Using the spin of an open shell in a 2-RDM bound: 9 electrons in 6 orbitals of the radical C=CO[N]N with its O–N4–N5 angle at 180°

The radical C₂H₅N₂O (SMILES C=CO[N]N, with its heavy atoms numbered from the left), with its O–N4–N5 angle set to 180°. Bond lengths in Å: N4–N5 1.35. We keep 9 electrons in 6 delocalized ROHF/6-31G orbitals of the doublet, named by their main parts, and freeze the other 30. Filled in the mean field: 1 = σ(N4–N5), 2 = p(O) − sp(N5), 3 = p(O) + sp(N5), 4 = p(N4). Half filled: 5 = p′(N4). Empty: 6 = σ*(N4–N5).

H = Σ h_pq E_pq + ½ Σ (pq|rs)(E_pq E_rs − δ_qr E_ps), where E_pq = a_p†a_q + b_p†b_q, and a and b annihilate up and down electrons. Our bounds are for this finite model, defined by these rounded integrals, with h_pq = h_qp, (pq|rs) = (qp|rs) = (rs|pq) and all others zero. Repulsion integrals under 15 were replaced by their mean field. All energies are in millihartree.
h11 = −4939, h22 = −3415, h33 = −3545, h44 = −4084, h55 = −3919, h66 = −3800, h13 = 43, h15 = 81, h16 = −249, h23 = 133, h24 = 107, h25 = −358, h26 = −62, h34 = 114, h35 = 154, h36 = 180, h45 = −16, h56 = −6
(11|11) = 750, (11|22) = 310, (11|33) = 484, (11|44) = 567, (11|55) = 555, (11|66) = 710, (22|22) = 605, (22|33) = 306, (22|44) = 359, (22|55) = 371, (22|66) = 306, (33|33) = 549, (33|44) = 349, (33|55) = 378, (33|66) = 526, (44|44) = 655, (44|55) = 568, (44|66) = 525, (55|55) = 607, (55|66) = 526, (66|66) = 743
(13|13) = 42, (14|14) = 71, (15|15) = 57, (16|16) = 169, (23|23) = 101, (25|25) = 46, (35|35) = 57, (36|36) = 35, (45|45) = 30, (46|46) = 34, (56|56) = 37
(11|16) = 36, (11|23) = −87, (11|24) = −33, (11|25) = 65, (11|26) = 16, (11|34) = −19, (11|36) = −38, (22|16) = 35, (22|23) = 133, (22|24) = 37, (22|25) = −47, (22|35) = −56, (22|36) = −15, (33|13) = 32, (33|16) = −81, (33|23) = −98, (33|24) = −15, (33|34) = 17, (33|35) = 79, (44|13) = −28, (44|15) = −17, (44|16) = 130, (44|24) = −28, (44|25) = 79, (44|26) = 15, (44|34) = −41, (44|35) = −56, (44|36) = −37, (55|13) = −18, (55|15) = −23, (55|16) = 110, (55|23) = −23, (55|24) = −21, (55|25) = 83, (55|34) = −27, (55|35) = −52, (55|36) = −32, (66|16) = −20, (66|23) = −102, (66|24) = −31, (66|25) = 48, (66|35) = 27, (66|36) = −16
(12|13) = −18, (12|15) = 17, (12|56) = 16, (13|15) = −16, (13|16) = −32, (13|35) = 25, (13|56) = −23, (14|46) = 44, (15|56) = 40, (16|23) = 38, (16|25) = 42, (16|34) = −24, (16|35) = −66, (16|36) = −22, (23|24) = 25, (23|25) = −26, (23|35) = −50, (24|25) = −16, (25|35) = −19

How cheaply can we narrow the window on the energy E of the lowest doublet, and how much comes from its spin alone? The variational 2-RDM (two-electron reduced density matrix) lower bound, or bootstrap, is a semidefinite program. Its unknowns are the one- and two-body moments (expectation values), and it minimizes ⟨H⟩ under conditions that the true state meets. The moments that it finds, the minimizer, need not be those of any state. They can be taken real, and averaged over spin rotations. For an open shell, averaging over rotations makes the program smaller but the bound weaker. We start with the sum rules ⟨N⟩ = 9, ⟨E_pq N⟩ = 9⟨E_pq⟩ and ⟨S²⟩ = ¾, and with ⟨O†O⟩ ≥ 0 for every O that removes two electrons (the P condition), adds two (Q) or moves one (G). Our plan from the start is to take the state with Sz = S in place of the average over rotations. In the first step we compare that with some cheap conditions, and then we set a target for the gap. At each later step we try further conditions, going on to larger ones, up to a limit, if none gains much. We shortlist them by their results, and from that list keep the cheapest that meets the target, or else the cheapest that gains at least nine tenths as much as the best.

For orbital 1, say, α1 = a1†a1, β1 = b1†b1, α1′ = 1 − α1, n1 = E11, m1 = 2 − n1, q1 = n1 − 1, S1 is its spin, and s1 and d1 project on single and double occupation. A configuration lists the number of electrons in each orbital. The upper bound comes from a trial state, here the lowest doublet eigenvector, at −20723.958. Its main configurations, with their weights rounded down, are 222210 98.4%, 022212 0.48%, 121221 0.36%, 122211 0.23%, 221220 0.12%, 112221 0.11%. Numbers are computed in floating point unless they are called proved. Proved bounds are rounded outwards. Unproved energies and gains can be off by 1 in their last digit, as we round them so that they add up. Working uses the printed numbers, an expectation value given without working uses the unrounded moments, and a 0 may be a small number rounded.

Step 1. P, Q and G give −20726.757, which leaves a gap of 2.799. We show a few of the moments, rounded, in units of 10⁻⁵. We mostly pick ones that differ a lot from the trial state's, or that a test below depends on.
moment | meaning | trial state | minimizer
d6 | σ*(N4–N5) doubly occupied | 613 | 923
n6 | electrons in σ*(N4–N5) | 1964 | 2440
m1n6 | holes in σ(N4–N5) times electrons in σ*(N4–N5) | 2693 | 3287
S1·S4 | spin correlation of σ(N4–N5) and p(N4) | 0 | 27
S3·S4 | spin correlation of orbital 3 and p(N4) | 0 | 18
E61 | an electron from σ(N4–N5) to σ*(N4–N5) | −1816 | −1969
E51E65 | electrons from σ(N4–N5) to p′(N4) and from p′(N4) to σ*(N4–N5) | −5032 | −8568
Against the trial state, the minimizer changes the terms of H that move no electrons by +3.37. Among the others, it saves most on moving an electron from σ(N4–N5) to σ*(N4–N5) (−3.07), then a pair from σ(N4–N5) to σ*(N4–N5) (−1.22).

In this step we search separately for inequalities that involve the total spin, and reserve up to two numbered tests for them, even if other kinds of test promise more. To find the other numbered tests, we scan thousands of simple inequalities and equations at the minimizer, and pick a few that it breaks, favouring short ones with a large estimated gain. For contrast, we sometimes add one that it meets.

(1) Let T = S2 + S4, the spin of orbital 2 and p(N4), and R = S − T. They must couple to spin ½, so T·S = ½(S² + T² − R²) is 0 if T² = 0, and otherwise has these ranges: T² = ¾, −¼ to ¾; T² = 2, −½ to 1. So T² − T·S ≥ 0.
⟨T·R⟩ = ⟨S1·S2 + S2·S3 + S2·S5 + S2·S6 + S1·S4 + S3·S4 + S4·S5 + S4·S6⟩ = 0 + (−6) + 3 + 3 + 27 + 18 + 10 + 1 = 56
With T·S = T² + T·R, ⟨T² − T·S⟩ = ⟨−T·R⟩ = −56, which is impossible. The trial state gives 0.3.

(2) While p(N4) holds one electron, the other orbitals have spin 0 or 1, to make ½ in all. Then S4·S = ½(S² + S4² − (S − S4)²) is ¾ or −¼. So S4·S ≤ ¾ s4.
⟨S4·S⟩ = ⟨¾ s4 + S1·S4 + S2·S4 + S3·S4 + S4·S5 + S4·S6⟩ = ¾(54) + 27 + 2 + 18 + 10 + 1 = 98.5
⟨¾ s4 − S4·S⟩ = ¾(54) − 98.5 = −58, which is impossible. The trial state gives 0.2.

Erdahl's T2 condition is ⟨O†O + OO†⟩ ≥ 0 for any sum O of products of a creator followed by two annihilators. The three-body terms cancel.
(3) This tests the amplitude for moving an electron from σ(N4–N5) to σ*(N4–N5) with the T2 operators u = a5†a1a6, v = b5†a1b1 and w = b5†a6b6, writing (u,v) for ⟨u†v + vu†⟩.
(u,u) = ⟨α1α5′α6 + α1′α5α6′⟩ = ⟨α6 + α1′α5 − α1′α6 − α5α6⟩ = 1220 + 550 − 903 − 657 = 210
(v,v) = ⟨α1β1β5′ + α1′β1′β5⟩ = ⟨1 − α1′ − β1′ − β5 + α1′β1′ + α1′β5 + β1′β5⟩ = 100000 − 904 − 904 − 50300 + 535 + 481 + 550 = 49458
(w,w) = ⟨β5′α6β6 + β5α6′β6′⟩ = ⟨β5 − β5α6 − β5β6 + α6β6⟩ = 50300 − 839 − 657 + 923 = 49727
(u,v) = ⟨a6†b5†b1a5⟩ = −3251
(u,w) = ⟨−a5†b6†b5a1⟩ = 3251
(v,w) = ⟨a6†b6†b1a1⟩ = −7243
For O = 18u + v − w, (O,O) = 324(210) + 49458 + 49727 + 36(−3251) − 36(3251) − 2(−7243) = −52361, which is impossible. The trial state gives 36461.

T1 is like T2, but for products of three annihilators. Braces limit O to some orbitals. Three sets in braces give the orbitals for each of O's three factors. Doublet or quartet limits O to that spin. We can ask that a few orbitals have a positive reduced density matrix, with only the electron numbers and spins that the other orbitals can complete. Its higher moments are new unknowns, shared with any other condition on those orbitals.
A condition's cost is its number of Lagrange multipliers: one for an equation or inequality, and r(r + 1)/2 for each spin block with r rows, which makes 2034 for P, Q and G. Its least eigenvalue is that of its matrix at the current minimizer, in the moments' units, with a row for each distinct product of operators. Its gain is the rise in the bound when we add it and solve again. A density matrix has a row for each allowed state. Higher moments are chosen to make the least eigenvalue as large as possible, even where kept conditions share them.
Instead of averaging over rotations, we can take the member |ψ⟩ of the multiplet with Sz = S. Its up and down moments are then separate unknowns, the sum rules say that N↑ − 5, N↓ − 4 and S₊ = Σ a_p†b_p annihilate it, and each block has one change in Sz instead of one spin.
To search for good orbitals for a type of condition, we estimate the gains of many choices, solve with up to three of the most promising, and list the best. Other candidates may just take the orbitals of a numbered test. In all we solve with 13 conditions, and list 8.
condition | cost | least eigenvalue | gain
(2) alone | 1 | – | 0.103
(1) alone | 1 | – | 0.067
(2) for every choice of orbitals | 6 | – | 0.103
density matrix of {1,5,6} | 70 | −50 | 2.244
T1 on {1,6}{1,3,5}{3,5,6} | 181 | −119 | 0.130
quartet T1 | 210 | 103 | 0.000
quartet T2 on {1,3,5,6} | 300 | −161 | 1.028
P, Q and G for Sz = S | 5772 | – | 2.519
Taking Sz = S gains most in this table, but we put a low cap on the others' cost. Adding all of T1 instead would gain 0.383 at a cost of 2695. As planned, we take Sz = S from now on, and the gap falls to 0.280. We set a target of 0.03.

Step 2.
moment | meaning | trial state | minimizer
m4q5 | holes in p(N4) times excess electrons in p′(N4) | 29 | 134
q5n6 | excess electrons in p′(N4) times electrons in σ*(N4–N5) | 464 | 586
α3 − β3 | spin density of orbital 3 | 493 | 530
α5 − β5 | spin density of p′(N4) | 99035 | 98934
E61E53 | electrons from σ(N4–N5) to σ*(N4–N5) and from orbital 3 to p′(N4) | 8454 | 8694

(4) X = β1′ + α5 − β6 takes integer values, so X(X − 1) ≥ 0.
⟨½X(X − 1)⟩ = ⟨β6 + β1′α5 − β1′β6 − α5β6⟩ = 960 + 831 − 863 − 947 = −19, which is impossible. The trial state gives 2.7.

(5) In a doublet, the spins of σ(N4–N5) and σ*(N4–N5) are correlated equally along every axis, since 3 S1z S6z − S1·S6 has spin 2, which can't couple ½ to ½.
⟨3 S1z S6z − S1·S6⟩ = ⟨−½ α1′α6 + ½ β1′α6 + ½ α1′β6 + a1†b6†b1a6 − ½ β1′β6⟩ = −½(755) + ½(665) + ½(502) + 209 − ½(863) = −16.5, which is impossible.

Spin-resolved P, Q and G count only the part of O|ψ⟩ whose spin equals its Sz = M ≥ 0. With O′ = [S₊, O] and O″ = [S₊, O′], its squared norm is ⟨O†O⟩ − ⟨O′†O′⟩/(2M + 2) + ⟨O″†O″⟩/(2(2M + 2)(2M + 3)). The quadrupole sum rules say that all two-body operators of spin 2 have zero expectation in a doublet.
We solve with 12 conditions, and list 8.
condition | cost | least eigenvalue | gain
T1 on {1,2,3} | 92 | 98544 | 0.000
density matrix of {1,5,6} | 100 | – | 0.092
T2 on {4,5} | 116 | −17 | 0.011
quadrupole sum rules | 120 | – | 0.115
T2 on {1,5}†{6}{1,3} | 176 | −22 | 0.061
spin-resolved P | 786 | 3.4 | 0.000
spin-resolved Q | 786 | 0 | 0.000
spin-resolved G | 3294 | −39 | 0.069
We keep the quadrupole sum rules, and the gap falls to 0.165.

Step 3.
moment | meaning | trial state | minimizer
q5 | excess electrons in p′(N4) | 621 | 662
s5 | p′(N4) singly occupied | 99332 | 99287
α3 − β3 | spin density of orbital 3 | 493 | 521
α5 − β5 | spin density of p′(N4) | 99035 | 98992
E61E53 | electrons from σ(N4–N5) to σ*(N4–N5) and from orbital 3 to p′(N4) | 8454 | 8632

(6) An orbital that is empty or doubly occupied acts as a spin ½ (Anderson's pseudospin), which adding a pair flips. W = ¼[(n3 − 1)(n4 − 1) + (E34² + E43²)] is a product of the pseudospins of orbital 3 and p(N4). It is ¼ or −¾ if neither is singly occupied, and otherwise 0. So W ≤ ¼(1 − s3).
⟨¼(1 − s3) − W⟩ = ⟨¼ α4′ + ¼ β4′ + ½ α3′β3′ − ¼ α3′α4′ − ¼ β3′α4′ − ¼ α3′β4′ − ¼ β3′β4′ − a4†b4†b3a3⟩ = ¼(61) + ¼(81) + ½(48) − ¼(0) − ¼(12) − ¼(1) − ¼(12) − 50 = 3.25, so it holds. The trial state gives 5.2.

T2′ extends T2 by letting each of its two squares add its own single annihilators, on any of the same orbitals, to O.
We solve with 31 conditions, and list 12. From a long list like this one we also drop some at random, but never the best of all.
condition | cost | least eigenvalue | gain
(6) alone | 1 | – | 0.000
density matrix of {1,5,6} | 100 | – | 0.013
T2 on {4,5} | 116 | −0.10 | 0.000
T2′ on {4,5} | 216 | −0.10 | 0.000
density matrices of {1,3,4}, {1,4,5}, {1,4,6} and {3,4,5} | 400 | – | 0.020
spin-resolved P | 786 | 6.2 | 0.000
spin-resolved Q | 786 | 0 | 0.000
T1 on {1,2,6}{1,3,6}{1,3,5,6} | 1832 | −7.0 | 0.012
T2 on {4,5,6}†{4,6}{1,4,5} | 2592 | −14 | 0.024
spin-resolved G | 3294 | −0.97 | 0.008
T2 on {1,3,4,5,6}†{1,5}{1,4,6} | 7130 | −14 | 0.034
all of T1 | 8610 | −26 | 0.107
The last addition has cut the gain of T2 on {4,5} from 0.011 to 0.000. We keep all of T1, and the gap falls to 0.058.

Step 4.
moment | meaning | trial state | minimizer
m4 | holes in p(N4) | 128 | 154
s5 | p′(N4) singly occupied | 99332 | 99307
α4 − β4 | spin density of p(N4) | 19 | 36
α5 − β5 | spin density of p′(N4) | 99035 | 99005
E61² | a pair from σ(N4–N5) to σ*(N4–N5) | −13761 | −13798
Against the trial state, the minimizer changes the terms of H that move no electrons by +0.160. Among the others, it saves most on moving a pair from σ(N4–N5) to σ*(N4–N5) (−0.062), then two electrons from σ(N4–N5) and orbital 2 to p′(N4) and σ*(N4–N5) (−0.039), then a pair from orbital 3 to σ*(N4–N5) (−0.035).

The Brillouin conditions are ⟨[H, E_pq]⟩ = 0, which holds in any eigenstate.
We solve with 11 conditions, and list 9.
condition | cost | least eigenvalue | gain
Brillouin conditions | 15 | – | 0.000
spin-resolved Q | 786 | 0 | 0.000
spin-resolved P | 786 | 8.1 | 0.000
T2 on {2,3,5}†{1,3}{1,5,6} | 2592 | −3.2 | 0.006
T1 on {1,2,3,4,5} | 2660 | 12 | 0.000
spin-resolved G | 3294 | −0.82 | 0.005
T2 on {1,3,4,5,6}†{1,5}{1,4,6} | 7130 | −1.1 | 0.000
T2 on {1,2,3,5} | 8432 | −4.3 | 0.007
T2′ on {1,2,3,5,6}†{1,3,6}{1,3,5,6} | 14270 | −9.1 | 0.048
We keep T2′ on {1,2,3,5,6}†{1,3,6}{1,3,5,6}, and the gap falls to 0.010.

That meets the target. All three spin-resolved conditions and the quadrupole sum rules, in place of our additions, would leave 0.157. Leaving out each addition in turn would lose 0.001, 0.039 and 0.048. So the quadrupole sum rules, the costliest that the target can spare, could now be dropped, which would save 120 and leave a gap of 0.011. For comparison, P, Q and G for Sz = S would leave 0.077 with all of T1 at a cost of 8610, or 0.000 with all of T2′ at a cost of 109632.

For the conditions that we kept, the Lagrange multipliers write H as a constant plus terms with nonnegative expectation values (a sum-of-squares certificate, too long to print). Rounding them and the trial state, checking in exact arithmetic and rounding the result outwards proves −20723.968 ≤ E ≤ −20723.958.
Evaluating the certificate in the trial state shows where the remaining gap is, rounded so as to add up: 0.001 in Q, 0.003 in G, 0.004 in all of T1 and 0.002 in T2′ on {1,2,3,5,6}†{1,3,6}{1,3,5,6}. The other conditions have under 0.001 each.